Cutting a benzenoid C₂₈H₁₆ hydrocarbon of seven rings into fragments: lower bounds in the extended Hubbard model

The molecule is C₂₈H₁₆, with the SMILES c1ccc2c(c1)cc1ccc3cc4ccccc4c4c5ccccc5c2c1c34. Its 28 carbons, numbered in that order, have one π orbital each, and the 34 bonds are 1–2–3–4–5–6, 7–8–…–28, 1–6, 4–26, 5–7, 8–27, 11–28, 13–18, 19–28 and 20–25. The Hamiltonian is H = −t Σ hᵢⱼ + U Σ nᵢ↑nᵢ↓ + V Σ (nᵢ − 1)(nⱼ − 1), where hᵢⱼ = Σσ (c†ᵢσ cⱼσ + h.c.) hops along a bond. Here t = 1, U = 3 and V = 1 on the bonds, so energies are in units of t.

We bound E₀, the lowest energy of this finite lattice model with 28 π electrons, using interacting pieces of at most six atoms.

Bounds are rounded outwards (lower ones down, upper ones up). Gaps and percentages come from the printed numbers.

From above, the best determinant found, which breaks spin symmetry with |n↑ − n↓| up to 0.38, gives −24.731 and a matrix-product state of bond dimension 300 gives E₀ ≤ −26.873, with a hopping energy of −37.5. For a lower bound, put xᵢ = nᵢ − 1 and qᵢ = xᵢ²/2. Since Σxᵢ = 0, the on-site terms equal 3Σqᵢ. If H is cut into pieces, E₀ is at least the sum of their lowest eigenvalues, each taken over all electron numbers N and spins S (Anderson's bound).

Start with the stars (an atom and its neighbours). Each term is shared equally among those of the 28 pieces that contain it. Like pieces share a row.

piece | how many | N, S | energy ≥
−(1/2)(h₁₂ + h₂₃) + q₁ + q₂ + q₃ + (1/2)(x₁x₂ + x₂x₃) | 6 | 3, 1/2 | −1.1008
−(1/2)(h₁₆ + h₅₆) + q₁ + q₆ + (3/4)q₅ + (1/2)(x₁x₆ + x₅x₆) | 8 | 3, 1/2 | −1.1356
−(1/2)(h₃₄ + h₄₅ + h₄,₂₆) + q₃ + (3/4)(q₄ + q₅ + q₂₆) + (1/2)(x₃x₄ + x₄x₅ + x₄x₂₆) | 4 | 4, 1 | −1.4873
−(1/2)(h₄₅ + h₅₆ + h₅₇) + (3/4)(q₄ + q₅) + q₆ + q₇ + (1/2)(x₄x₅ + x₅x₆ + x₅x₇) | 4 | 4, 1 | −1.4604
−(1/2)(h₄,₂₆ + h₂₅,₂₆ + h₂₆,₂₇) + (3/4)(q₄ + q₂₅ + q₂₆ + q₂₇) + (1/2)(x₄x₂₆ + x₂₅x₂₆ + x₂₆x₂₇) | 4 | 4, 1 | −1.5134
−(1/2)(h₅₇ + h₇₈) + (3/4)(q₅ + q₈) + q₇ + (1/2)(x₅x₇ + x₇x₈) | 2 | 3, 1/2 | −1.1689

So E₀ ≥ −6×1.1008 − 8×1.1356 − 4×1.4873 − 4×1.4604 − 4×1.5134 − 2×1.1689 = −35.8718. The pieces' ground states disagree: ⟨h₃₄⟩ is 1.06 in {3, 4, 5, 26} but 1.44 in {2, 3, 4} (the symmetry-averaged trial state has 1.04), and ⟨q₁₉⟩ is 0.112 in {11, 19, 27, 28} but 0.242 in {18, 19, 20, 28} (the trial state has 0.203). Moving a little of a term to the piece where it contributes the higher energy raises the sum.

The next table tunes the shares, then adds a free-electron piece that spans the whole graph (its minimum is −Σ|one-electron levels|), and then lets overlapping pieces trade terms Sᵢ·Sⱼ, xᵢxⱼ and longer hops that cancel in the sum.

pieces | how many | atoms in each | equal | tuned | free piece | trades | gap/hopping energy | seconds
bonds | 34 | 2 | −64.21 | −64.12 | −38.62 | −38.62 | 31% | 3.5
stars | 28 | 3–4 | −35.88 | −31.82 | −31.52 | −31.46 | 12% | 5.1
connected triples | 52 | 3 | −40.83 | −37.61 | −33.41 | −33.11 | 17% | 11
hexagons | 7 | 6 | −35.07 | −34.77 | −31.56 | −31.34 | 12% | 17
connected sets of four | 94 | 4 | −41.45 | −31.61 | −31.31 | −30.17 | 8.8% | 97
bonds with all their neighbours | 34 | 4–6 | −36.04 | −31.11 | −30.84 | −29.00 | 5.7% | 77

For the bonds with all their neighbours, the three steps remove 54%, 3% and 20% of the equal shares' gap. The connected sets of four end above the hexagons, although the latter have up to six atoms.

Here is a whole certificate on the hexagons, with the shares from the column “free piece” rounded. Copies are images under the twofold symmetry of H. A piece's slack is its mean in the symmetry-averaged trial state less its bound.

piece | copies | N, S | energy ≥ | slack
−h₁₂ − 0.9(h₁₆ + h₂₃) − 0.4h₃₄ − 0.5h₅₆ + 3(q₁ + q₂ + q₃ + q₆) + 1.8(q₄ + q₅) + x₁x₂ + x₁x₆ + x₂x₃ + x₃x₄ + x₄x₅ + x₅x₆ | 2 | 6, 0 | −2.976 | 0.366
−0.2(h₄₅ + h₈,₂₇) − 0.4(h₅₇ + h₇₈) − 0.1h₂₆,₂₇ + 1.2(q₄ + q₅ + q₈) + 3q₇ + q₂₆ + 0.4q₂₇ + x₄x₂₆ + x₅x₇ + x₇x₈ + 0.3x₈x₂₇ + 0.2x₂₆x₂₇ | 2 | 6, 0 | −0.915 | 0.474
−0.5(h₈₉ + h₁₀,₁₁) − 0.2(h₈,₂₇ + h₁₁,₂₈) − 0.9h₉,₁₀ − 0.1h₂₇,₂₈ + 1.8(q₈ + q₁₁) + 3(q₉ + q₁₀) + q₂₇ + q₂₈ + x₈x₉ + x₉x₁₀ + x₁₀x₁₁ + 0.7(x₈x₂₇ + x₁₁x₂₈) + 0.5x₂₇x₂₈ | 1 | 6, 0 | −1.862 | 0.700
−0.1(h₁₉,₂₀ + h₂₅,₂₆) − 0.2(h₁₉,₂₈ + h₂₀,₂₅ + h₂₆,₂₇) − 0.3h₂₇,₂₈ + 2(q₁₉ + q₂₆) + 0.6(q₂₀ + q₂₅) + 1.6(q₂₇ + q₂₈) + x₁₉x₂₀ + x₂₅x₂₆ + 0.8(x₁₉x₂₈ + x₂₆x₂₇) − 0.3x₂₀x₂₅ + 0.5x₂₇x₂₈ | 1 | 6, 0 | −0.676 | 0.775
−0.5(h₂₀,₂₁ + h₂₄,₂₅) − 0.1h₂₀,₂₅ − 0.9(h₂₁,₂₂ + h₂₃,₂₄) − h₂₂,₂₃ + 2.4(q₂₀ + q₂₅) + 3(q₂₁ + q₂₂ + q₂₃ + q₂₄) + x₂₀x₂₁ + x₂₁x₂₂ + x₂₂x₂₃ + x₂₃x₂₄ + x₂₄x₂₅ + 1.3x₂₀x₂₅ | 1 | 6, 0 | −3.062 | 0.399
−0.1(h₁₆ + h₂₃ + h₉,₁₀ + h₁₄,₁₅ + h₁₆,₁₇ + h₂₁,₂₂ + h₂₃,₂₄) − 0.6(h₃₄ + h₅₇ + h₇₈ + h₈,₂₇ + h₁₁,₁₂ + h₁₁,₂₈ + h₁₂,₁₃ + h₁₇,₁₈ + h₂₇,₂₈) − 0.8(h₄₅ + h₁₃,₁₈) − (h₄,₂₆ + h₁₈,₁₉) − 0.5(h₅₆ + h₈₉ + h₁₀,₁₁ + h₁₃,₁₄ + h₂₀,₂₁ + h₂₄,₂₅) − 0.9(h₁₉,₂₀ + h₂₅,₂₆) − 0.7(h₁₉,₂₈ + h₂₀,₂₅ + h₂₆,₂₇) | 1 | free | −18.291 | 1.245

So E₀ ≥ −2×2.976 − 2×0.915 − 1.862 − 0.676 − 3.062 − 18.291 = −31.673. The slacks of all copies add up to 4.799, which is this certificate's gap up to rounding, and 26% of that lies in the free piece. The best entry in the table of all the cuts gives −29.00 ≤ E₀ ≤ −26.873.